Weighted clusters for the spin-1/2 XXZ model on the Cairo pentagonal lattice, J = (1, 1), Δ = 1.5

Spins 1/2 sit on the infinite Cairo pentagonal lattice (the dual of the tiling 3².4.3.4). Its 2D cell has six sites (A1, A2, B1 to B4), and B2(0,−1) is B2 shifted by (0,−1) cells. Each cell's ten bonds form two symmetry classes:
class 1, J₁ = 1: A1–B1, A1–B2(0,−1), A1–B3, A1–B4, A2–B1(1,0), A2–B2, A2–B3, A2–B4(1,1) (making a connected net)
class 2, J₂ = 1: B1–B2, B3–B4(1,0) (making dimers)
H = Σ J (SˣᵢSˣⱼ + SʸᵢSʸⱼ + Δ SᶻᵢSᶻⱼ) counts each bond once, with Δ = 1.5 and ħ = 1. Bound the ground-state energy per site, e.

Bounds are rounded outwards (lower ones down, upper ones up). Unless stated otherwise, gaps and percentages come from the printed numbers.

Let t₁, t₂ be the means of ⟨SˣSˣ + SʸSʸ⟩ over each class and z₁, z₂ those of ⟨SᶻSᶻ⟩ over each class. Then e = (4/3)t₁ + (1/3)t₂ + 2z₁ + 0.5 z₂. One bond splits by its total Sᶻ, with levels −0.875, 0.125, 0.375. Term by term, e ≥ −(5/3) × 0.875 > −1.4584.

Any state bounds e from above. These repeat a unit along the given cell vectors, perhaps with commuting or disjoint gates on top, so that interval arithmetic can evaluate them on the infinite lattice.
optimized unit | repeated by | e ≤
twelve unentangled spins | (1,1) (1,−1) | −0.4148
twelve spins with 20 commuting gates exp(−iθSᶻSᶻ), one a bond, in local axes | (1,1) (1,−1) | −0.5484
one 12-site cluster | (1,1) (1,−1) | −0.5443
one 12-site cluster joined by three 4-site gates | (1,1) (1,−1) | −0.5746

For Anderson's cluster bound, spread one cell's total couplings, 8 for t₁, 2 for t₂, 12 for z₁ and 3 for z₂, over the matching terms in a cluster, to make an operator W. Averaged over its symmetry copies, ⟨W⟩ = 6e in the ground state, so e ≥ λ/6 for its lowest eigenvalue λ. The weights can be tuned, and other terms added with weights that cancel over equivalent places, since neither changes that average. These are six of 50 clusters tried with tuned weights, each the best trade-off of bound and simplicity in its size range, except V, picked as a weaker contrast:
I, B1 with two of its three neighbours and two further sites: B1, A1, A2(−1,0), B4, B3(−1,0)
II, A1 with its four neighbours and two further sites: A1, B1, B2(0,−1), B3, B4, B1(0,−1), A2(−1,−1)
III, A1 with its four neighbours and four further sites: A1, B1, B2(0,−1), B3, B4, B1(0,−1), A2(−1,−1), B2, A2
IV, B1 with its three neighbours and eight further sites: B1, B2, A1, A2(−1,0), B3, B4(0,1), A2, A1(0,1), B4, B3(−1,0), B2(−1,0), B2(0,−1)
V, a class-2 bond with its four neighbours and six further sites: B1, B2, A1, A2, A1(0,1), A2(−1,0), B3, B4(0,1), B4, B3(−1,0), B3(0,1), B4(1,1)
VI, B1 with its three neighbours and ten further sites: B1, B2, A1, A2(−1,0), B3, B4(0,1), A2, A1(0,1), B4, B3(−1,0), B2(−1,0), B2(0,−1), A1(−1,0), A2(−1,−1)

The table has certified lower bounds on e, with the number of free weights in brackets. The gap is from a row's best bound to the best trial state's energy, relative to that energy's magnitude, 0.5746.
cluster | sites | bonds by class | equal weights | tuned weights | added pair terms | added four-site terms | gap | seconds
I | 5 | 4+1 | −0.7298 | −0.7298 (2) | none free | none free | 27% | 0.1
II | 7 | 6+1 | −0.8052 | −0.7105 (10) | −0.6908 (22) | −0.6842 (79) | 19% | 0.5
III | 9 | 8+2 | −0.7181 | −0.6903 (6) | −0.6763 (14) | not run | 18% | 0.5
IV | 12 | 12+2 | −0.7658 | −0.6528 (12) | −0.6312 (40) | not run | 9.9% | 3
V | 12 | 12+3 | −0.7191 | −0.6669 (6) | −0.6574 (12) | not run | 14% | 2
VI | 14 | 14+2 | −0.7619 | −0.6502 (14) | −0.6218 (60) | not run | 8.2% | 26
On VI, tuned weights close 60% of the gap from −0.7619 and added pair terms 15%.

Number the sites of IV from 1 to 12. Each row's terms share its weight evenly.
for | terms | equal weight | mean in a ground state of that W | tuned weight
t₁ | 1–3, 1–4 | 4/3 | −0.063 | 2.72
t₁ | 2–7, 2–8 | 4/3 | −0.080 | 1.55
t₁ | 3–5, 4–6 | 4/3 | −0.106 | 1.17
t₁ | 3–9, 4–10 | 4/3 | −0.110 | 1.25
t₁ | 3–12, 4–11 | 4/3 | −0.415 | 0.83
t₁ | 5–7, 6–8 | 4/3 | −0.442 | 0.48
t₂ | 1–2 | 1 | −0.434 | 1.72
t₂ | 9–10 | 1 | −0.430 | 0.28
z₁ | 1–3, 1–4 | 2 | −0.038 | 4.16
z₁ | 2–7, 2–8 | 2 | −0.057 | 2.3
z₁ | 3–5, 4–6 | 2 | −0.073 | 1.89
z₁ | 3–9, 4–10 | 2 | −0.085 | 1.77
z₁ | 3–12, 4–11 | 2 | −0.225 | 0.72
z₁ | 5–7, 6–8 | 2 | −0.232 | 1.16
z₂ | 1–2 | 1.5 | −0.229 | 2.57
z₂ | 9–10 | 1.5 | −0.231 | 0.43
Equal weights let t₁ be −0.442 on 5–7 but −0.063 on the equivalent 1–3. Tuning gives these two terms the weights 0.24 and 1.4, and both means become −0.191 in a mixture of the tuned W's lowest states. For total Sᶻ = 0, 1, 2, 3, 4, W's lowest levels are −3.9174, −3.9167, −3.9159, −3.8590, −2.0838, and no other sector goes below the least of them. With these rounded weights, interval Cholesky factorization proves W ≥ −3.9174, so e ≥ −0.6529. The table's −0.6528 comes from a separate certificate, with the weights tuned to seven decimals.

That optimum still tells apart operators that the lattice makes equivalent. Added terms equalize the sets (a), (b) and (c) in turn, each the best of up to four tried, using ten of the 28 further free weights.
set | added terms | mean just before its turn | weight
(a) | SˣSˣ + SʸSʸ on 1–5, 1–6 | 0.029 | −0.31
(a) | SˣSˣ + SʸSʸ on 1–9, 1–10 | 0.031 | 0.53
(a) | SˣSˣ + SʸSʸ on 2–5, 2–6 | 0.008 | −0.72
(a) | SˣSˣ + SʸSʸ on 5–12, 6–11 | 0.101 | 0.28
(a) | SˣSˣ + SʸSʸ on 9–12, 10–11 | 0.104 | 0.22
(b) | Sᶻ₁Sᶻ₅, Sᶻ₁Sᶻ₆ | 0.018 | −0.47
(b) | Sᶻ₁Sᶻ₉, Sᶻ₁Sᶻ₁₀ | 0.021 | 0.69
(b) | Sᶻ₂Sᶻ₅, Sᶻ₂Sᶻ₆ | 0.005 | −1.16
(b) | Sᶻ₆Sᶻ₁₁, Sᶻ₅Sᶻ₁₂ | 0.087 | 0.42
(b) | Sᶻ₁₀Sᶻ₁₁, Sᶻ₉Sᶻ₁₂ | 0.056 | 0.52
(c) | SˣSˣ + SʸSʸ on 3–4 | 0.045 | 0.3
(c) | SˣSˣ + SʸSʸ on 3–7, 4–8 | −0.013 | −0.52
(c) | SˣSˣ + SʸSʸ on 7–8 | 0.098 | 0.22
The 16 earlier weights are now 3.23, 1.52, 1.02, 1.18, 1.01, 0.04, 1.79, 0.21, 4.03, 1.33, 2.26, 2.31, 1.4, 0.67, 2.61, 0.39. With this rounding, W ≥ −3.8271, so e ≥ −0.6379, a gain of 0.015. With unrounded weights, the three steps bring 41%, 36% and 23% of the gain. The table's −0.6312 comes from a separate certificate, with all 40 free weights tuned to seven decimals.

The best lower bound is the table's entry for VI with added pair terms, whose certificate isn't printed. So −0.6218 ≤ e ≤ −0.5746, which is 0.1598 to 0.2070 below the unentangled state's −0.4148. Diagonalizing 12 sites with periods (1,1) (1,−1) gives an uncertified −0.6267, which the lower bound rules out for the infinite lattice.
uncertified mean | optimum of cluster VI | best trial state | difference × coefficient in e
t₁ | −0.1790 | −0.1403 | 0.0516
t₂ | −0.2666 | −0.2813 | −0.0049
z₁ | −0.1086 | −0.1004 | 0.0164
z₂ | −0.1542 | −0.1861 | −0.0160
The last column adds up to 0.0471, which differs from cluster VI's gap of 0.0472 owing to rounding.

Retuning cluster IV, without added terms, at other values of Δ gives these bounds, beside its uncertified means:
Δ | e ≥ | t₁ | t₂ | z₁ | z₂
0 | −0.3981 | −0.22 | −0.30 | −0.07 | −0.11
0.5 | −0.4692 | −0.22 | −0.30 | −0.09 | −0.13
1 | −0.5552 | −0.20 | −0.29 | −0.10 | −0.15
2 | −0.7581 | −0.18 | −0.26 | −0.12 | −0.17
2.5 | −0.8684 | −0.17 | −0.24 | −0.12 | −0.17
3.5 | −1.0979 | −0.15 | −0.22 | −0.13 | −0.18
Used as a trial state at another Δ, the original ground state has energy e + ((4/3)z₁ + (1/3)z₂)(Δ − 1.5), which can't be below that row's bound. Since e ≤ −0.5746, Δ = 3.5 gives (4/3)z₁ + (1/3)z₂ ≥ (−1.0979 + 0.5746)/2 ≥ −0.262 and Δ = 0 gives (4/3)z₁ + (1/3)z₂ ≤ (−0.3981 + 0.5746)/(−1.5) ≤ −0.117.